Casimir bounds for Mn₈Cu₆ as a 14-site fragment of the honeycomb lattice

Sites 1, 2, 6, 9, 13, 14 are Cu²⁺ (s = 1/2); sites 3, 4, 5, 7, 8, 10, 11, 12 are Mn²⁺ (s = 5/2). H = Σ J Sᵢ·Sⱼ over 13 bonds (model values, cm⁻¹):
J = 30 on 1–3, 4–6, 5–6, 9–10, 9–11, 12–14
J = −10 on 1–2, 6–9, 13–14
J = 6 on 3–4, 5–8, 7–10, 11–12
Bound E₀, the lowest of its 1.1×10⁸ energies, by splitting H into solvable pieces.

Bounds are rounded outwards (lower ones down, upper ones up). Gaps, the slack and its shares come from the printed numbers.

If H is a sum of pieces, E₀ is at least the sum of their lowest eigenvalues. S(A) sums the spins on the sites A, so S(A)² = Σ s(s+1) + 2Σ Sᵢ·Sⱼ. Two such spins of sizes a and b, coupled to c (written a ⊗ b → c), have S(A)·S(B) = [c(c+1) − a(a+1) − b(b+1)]/2. Images are under (1 14)(2 13)(3 12)(4 11)(5 10)(6 9)(7 8).

Minimizing each bond, E₀ ≥ −3×10×(1/2)×(1/2) − 6×30×(1/2)×(5/2 + 1) − 4×6×(5/2)×(5/2 + 1) = −532.5. That would need S₃·S(1,4) = −1.75 − 8.75 = −10.5, below its minimum −10.

A star is a site with some of its neighbours. A linear program shares the couplings among stars:
  6 S₃·S(1,4) ≥ −6×(5/2)×(3 + 1) = −60; likewise S₁₂·S(11,14)
  30 S₆·S(4,5) ≥ −30×(1/2)×(5 + 1) = −90; likewise S₉·S(10,11)
  −10 S₁·S₂ ≥ −10×(1/2)×(1/2) = −2.5; likewise S₁₃·S₁₄
  24 S₁·S₃ ≥ −24×(1/2)×(5/2 + 1) = −42; likewise S₁₂·S₁₄
  6 S₅·S₈ ≥ −6×(5/2)×(5/2 + 1) = −52.5; likewise S₇·S₁₀
  −10 S₆·S₉ ≥ −10×(1/2)×(1/2) = −2.5
Pairs in several pieces get their full J: 24 + 6 = 30 on 1–3 (and pairs equivalent by symmetry). So E₀ ≥ −2×60 − 2×90 − 2×2.5 − 2×42 − 2×52.5 − 2.5 = −496.5.

Any state's mean energy bounds E₀ from above. A collinear state with 3, 6, 7, 8, 9, 12 down satisfies every bond and gives −10×37.5 − 3×2.5 = −382.5. In a coupled state Sᵢ acts as gᵢS(A) (projection theorem), with g = 1 at first. Joining A to B adds the energy K times the product S(A)·S(B), where K = Σ J gᵢgⱼ over the bonds between them:
  Align S(2,7,9) to 7/2: g = 1/7 for s = 1/2 and 5/7 for s = 5/2.
  Align S(4,5) to 5: g = 1/2.
  Align S(6,8) to 3: g = 1/6 for s = 1/2 and 5/6 for s = 5/2.
  Align S(11,13) to 3: g = 1/6 for s = 1/2 and 5/6 for s = 5/2.
  S₁₂ with S₁₄, 5/2 ⊗ 1/2 → 2: product (6 − 8.75 − 0.75)/2 = −1.75, K = 30, energy −52.5; g scales by (8.75 − 1.75)/6 = 7/6 and −1/6.
  S(11,13) with S(12,14), 3 ⊗ 2 → 1: product (2 − 12 − 6)/2 = −8, K = 6×(5/6)×(7/6) − 10×(−1/6)×(1/6) = 55/9, energy −440/9; g scales by (12 − 8)/2 = 2 and −1.
  S₁₀ with S(11,12,13,14), 5/2 ⊗ 1 → 7/2: product (15.75 − 8.75 − 2)/2 = 2.5, K = 0, energy 0; g scales by (8.75 + 2.5)/15.75 = 5/7 and 2/7.
  S₁ with S₃, 1/2 ⊗ 5/2 → 2: product (6 − 0.75 − 8.75)/2 = −1.75, K = 30, energy −52.5; g scales by (0.75 − 1.75)/6 = −1/6 and 7/6.
  S(2,7,9) with S(10…14), 7/2 ⊗ 7/2 → 0: product (0 − 15.75 − 15.75)/2 = −15.75, K = 6×(5/7)×(5/7) + 30×(1/7)×(5/7) + 30×(1/7)×(10/21) = 400/49, energy −900/7.
  S(1,3) with S(6,8), 2 ⊗ 3 → 5: product (30 − 6 − 12)/2 = 6, K = 0, energy 0; g scales by (6 + 6)/30 = 2/5 and 3/5.
  S(1,3,6,8) with S(4,5), 5 ⊗ 5 → 0: product (0 − 30 − 30)/2 = −30, K = 6×(7/15)×(1/2) + 2×30×(1/10)×(1/2) + 6×(1/2)×(1/2) = 5.9, energy −177.
So E₀ ≤ −2×52.5 − 440/9 − 900/7 − 177 = −28946/63, with S = 0.

method | certified E₀ | relative gap to −475.54
13 bonds | ≥ −532.50 | 12%
+ 16 stars | ≥ −496.50 | 4.4%
+ mixtures of S(A)², S(B)², S(A)·S(B) on pairs, ≤ 6 connected sites, stars or bicliques (0.4 s) | ≥ −496.50 | 4.4%
SDP, ⟨O†O⟩ ≥ 0 for O linear in the spins (49 moments, <0.1 s) | ≥ −693.62 | 46%
SDP, O quadratic (1910 moments, 5 s) | ≥ −476.84 | 0.27%
collinear | ≤ −382.50 | 20%
coupled | ≤ −459.46 | 3.4%
matrix-product state (80 multiplets kept, S = 1, 2 s) | ≤ −475.54 | 0

Uncertified ⟨Sᵢ·Sⱼ⟩, averaged over images, in the matrix-product state (coupled state in brackets): 0.17 (0.11) on 1–2, −1.74 (−1.75) on 1–3, −7.85 (−7.39) on 3–4, −1.46 (−1.29) on 4–6, −1.44 (−1.55) on 5–6, −8.22 (−7.77) on 5–8, 0.06 (0.00) on 6–9. The last split's slack, −475.54 + 496.5 = 20.96, divides among its pieces by how far their means in that state (from unrounded correlations) exceed their minima:
piece | mean | minimum | share with images
6 S₅·S₈ | −49.34 | −52.5 | 30%
30 S₆·S(4,5) | −87.1 | −90 | 28%
6 S₃·S(1,4) | −57.52 | −60 | 24%
−10 S₆·S₉ | −0.65 | −2.5 | 9%
−10 S₁·S₂ | −1.68 | −2.5 | 8%
24 S₁·S₃ | −41.80 | −42 | 2%
Rounding makes the shares total 101%.